Which of these steps are valid? Checking proposed lower bounds for the ²S energy of Nb³⁴⁺

In Nb³⁴⁺, N = 7 electrons move around a fixed nucleus of charge Z = 41. In atomic units their nonrelativistic Hamiltonian is H = Σ h_i + Σ 1/r_ij, with h = −½∇² − Z/r and the second sum over the 21 pairs. We bound E, the lowest energy with total spin S = 1/2, orbital angular momentum L = 0 and even parity, in the continuum and not just in a basis set. H conserves those and the z components of S and L, so we fix them all. States and levels of H always mean those of this sector. Working is shown rounded, but the final bounds have been verified in interval arithmetic from the exact integrals. Bounds on E are rounded outwards, and other bounds may be too. Some working uses unrounded values, so its last digits may not match, and a number printed as zero may only be small.

Shells and pairs
The levels of h are −Z²/2n², which is −840.5 for the K shell (1s) and −210.125 for the L shell (2s and 2p). Call everything orthogonal to them external, or X. There h ≥ −Z²/18 = −93.4. The lowest occupation of the shells is K²L⁵, with a one-electron energy of −(13/8)Z² = −2731.625. Its only ²S term comes from the configuration 1s² 2s 2p⁴. Call it Φ. Here are the hydrogenic pair states, with the mean number of pairs that Φ has in each.
pair | number | ⟨r₁₂⟩ | ⟨1/r₁₂⟩
1s² ¹S | 1 | 0.05335 | 25.62
1s2s ¹S | 1/2 | 0.1505 | 9.505
1s2s ³S | 3/2 | 0.1527 | 7.705
1s2p ¹P° | 2 | 0.1246 | 10.65
1s2p ³P° | 6 | 0.1313 | 9.255
2s² ¹S | 0 | 0.2065 | 6.166
2s2p ¹P° | 1 | 0.1641 | 7.848
2s2p ³P° | 3 | 0.2172 | 5.445
2p² ¹S | 4/3 | 0.1666 | 8.889
2p² ³P | 3 | 0.1761 | 6.727
2p² ¹D | 5/3 | 0.1723 | 7.591
The pairs 2s² ¹S and 2p² ¹S have the same symmetry. The element between them is 0.04604 for r₁₂.

The upper bound
Summed over the pairs, the repulsion is 25.62 + (1/2)·9.505 + (3/2)·7.705 + 2·10.65 + 6·9.255 + 7.848 + 3·5.445 + (4/3)·8.889 + 3·6.727 + (5/3)·7.591 = 187.6, so the hydrogenic state has the energy −2544.0. With Z − q in place of Z in its orbitals, it has −(13/8)(Z² − q²) + 4.577(Z − q). That is least at q = 1.41, and gives E ≤ −2547.2. Hydrogenic orbitals with the separate charges 40.6 for 1s, 39.2 for 2s and 38 for 2p, made orthogonal in order of n, give E ≤ −2549.3.

A valid lower bound to start from
Bazley's inequality says that 1/r₁₂ ≥ Π(Π r₁₂ Π)⁻¹Π for any projector Π on pair states. For each pair we may choose Π according to where the other electrons are, since that commutes with everything that acts on the pair. Take Π to project on the KK, KL or LL pair states, whichever makes the number of K electrons 2. The resulting Hamiltonian conserves the occupation of the shells. With two K electrons, each pair within the K and L shells keeps a repulsion of 1/⟨r₁₂⟩. The exception is 2s² ¹S with 2p² ¹S, whose 2 × 2 matrix has to be inverted. That gives them 5.162 and 6.395, with −1.426 between them. All other pairs keep nothing.

Φ keeps a repulsion of 18.74 + (1/2)·6.644 + (3/2)·6.548 + 2·8.026 + 6·7.619 + 6.095 + 3·4.604 + (4/3)·6.395 + 3·5.680 + (5/3)·5.804 = 148.8, which gives an energy of −2582.8. Each other occupation that occurs in the sector has a floor under its energy.
occupation | one-electron energy ≥ | lowest term | repulsion kept | floor
K²L⁴X | −2614.9 | 1s² 2s² 2p² with 1s² 2p⁴ ³P | 106.6 | −2508.3
K²L³X² | −2498.2 | 1s² 2s² 2p with 1s² 2p³ ²P° | 75.4 | −2422.8
Of the remaining occupations that symmetry doesn't rule out, K²L²X³ has the lowest floor, −2331.6.
So −2582.9 ≤ E ≤ −2549.3. Here, as exercises, are some proposals for other steps that a proof might take. We set them knowing the answers, and any of them may be wrong on purpose. An operator inequality has to hold in every state, so one test function can refute it, but only an argument can confirm it.

Proposal 1
For ψ = 2s2p ¹P°, raise Bazley's inequality to the power 2, which gives 1/r₁₂² ≥ |ψ⟩⟨ψ|/⟨r₁₂⟩².
Check: Powers above 1 needn't preserve an inequality between operators that don't commute. Test it on f = r₁₂²ψ. The left side is ⟨r₁₂²⟩ = 0.0321, and the right side is 0.0321²/0.164² = 0.0383. So the step is false. The largest valid coefficient is 1/⟨r₁₂²⟩ = 31.1.

Proposal 2
Let the pair state ψ = 1s² ¹S keep more, at the price of an attraction in every other pair state: 1/r₁₂ ≥ 24.2|ψ⟩⟨ψ| − κ(1 − |ψ⟩⟨ψ|), with κ = 70.
Check: This gives up 25.62 − 24.2 = 1.43 in ψ. Test it on f = [1 + c(r₁₂ − ⟨r₁₂⟩)]ψ, which keeps the electrons further apart and has ⟨ψ|f⟩ = 1. With u = ⟨r₁₂⟩⟨1/r₁₂⟩ − 1 = 0.367, its repulsion is ⟨1/r₁₂⟩ − 2cu + c²u⟨r₁₂⟩, and its weight outside ψ is c² times the variance of r₁₂, which is 0.000723. At the worst c, 5.23, we find that ψ must give up at least 0.367²/(0.367·0.0534 + 70·0.000723) = 1.92. So the step is false. For a sufficient condition, the Schur complement shows that it is enough to give up 1/(1/Δ + κ/σ²), where Δ = ⟨1/r₁₂⟩ − 1/⟨r₁₂⟩ = 6.88 and σ² = 464 is the variance of 1/r₁₂. That comes to 3.38, so the step becomes valid with 22.2 in place of 24.2.

Proposal 3
Use Temple's inequality, E ≥ μ − σ²/(β − μ), where μ and σ² are the mean and variance of H in Φ. For the second level β, take the one-electron energy of K²L⁴X.
Check: Here μ = −2544.0 and σ² = 1847. With β = −2614.9, the formula gives −2518.0. The inequality needs β to be above μ, and no higher than the true second level. The second condition holds, since the repulsion is positive. But the first fails, and the result is above our upper bound, so the step is false. A better β is available. What we have proved is that H is at least −2508.4 on the sector's states orthogonal to Φ, so by the min-max principle its second level is at least that. With that β, Temple's inequality gives E ≥ −2595.8.

Proposal 4
Remove the angles, with 1/r₁₂ ≥ 1/max(r₁, r₂).
Check: The mean of 1/r₁₂ over directions is 1/max(r₁, r₂), which has the sum 193 in Φ. But the inequality has to hold in every direction. With the electrons on opposite sides at the same radius r, it needs 1/2r ≥ 1/r. So the step is false. The coefficient can be at most 1/2.

Proposal 5
Keep part of the repulsion in all the other pair states too. With ψ = 1s2s ¹S, V = 1/r₁₂ and Q = 1 − |ψ⟩⟨ψ|, use V ≥ 6.64|ψ⟩⟨ψ| + 0.6QVQ.
Check: Bazley's loss Δ = 9.505 − 1/0.1505 = 2.86 is a Schur complement: it is what the coupling QVψ costs when all of QVQ is there to resist it. With only 0.4 of QVQ left, the cost is Δ/0.4 = 7.15, and it is reached by f = [1 + c(r₁₂ − ⟨r₁₂⟩)]ψ with c = 1/(0.4⟨r₁₂⟩) = 16.6. So ψ can keep up to 2.354, and the step is false.

Proposal 6
For the pair state ψ = 1s2s ³S, use 1/r₁₂ ≥ w|ψ⟩⟨ψ| with w = ⟨1/r₁₂⟩³/⟨1/r₁₂²⟩.
Check: Here w = 7.705³/72.70 = 6.29. The sharpest test is the function f = r₁₂ψ, for which the left side is ⟨f|1/r₁₂|f⟩ = ⟨r₁₂⟩ = 0.153 and the right side is w⟨r₁₂⟩² = 0.147. So the step is valid, and follows from Bazley's inequality, which keeps 1/0.1527 = 6.55.

Proposal 7
Let each K electron screen the others like a point charge of 0.9. That is, for a pair with exactly one electron in the 1s orbital, take the mean of 1/r₁₂ to be at least 0.9 times the other electron's mean of 1/r.
Check: An L electron has ⟨1/r⟩ = Z/4. So the KL pairs of Φ would need a repulsion of at least 92.2, and have (1/2)·9.505 + (3/2)·7.705 + 2·10.65 + 6·9.255 = 93.1. So it holds in Φ. But it is false as an inequality, since an electron close to the nucleus has any large 1/r, while the potential of the 1s cloud never exceeds 41.

Proposal 8
By the Pauli principle, the pair state 2p² ¹S holds at most 5/4 pairs.
Check: Φ has 4/3. But pairs aren't fermions. That state is an equal sum over three pairs of spin orbitals, and each of those acts as a quasi-spin ½, up if it is full and down if it is empty. The number of pairs in the state is S₊S₋/3 = (S + M)(S − M + 1)/3. The most is at S = 3/2 and M = 1/2, which is 2p⁴ ¹S, with 2·2/3 = 4/3. So the step is false.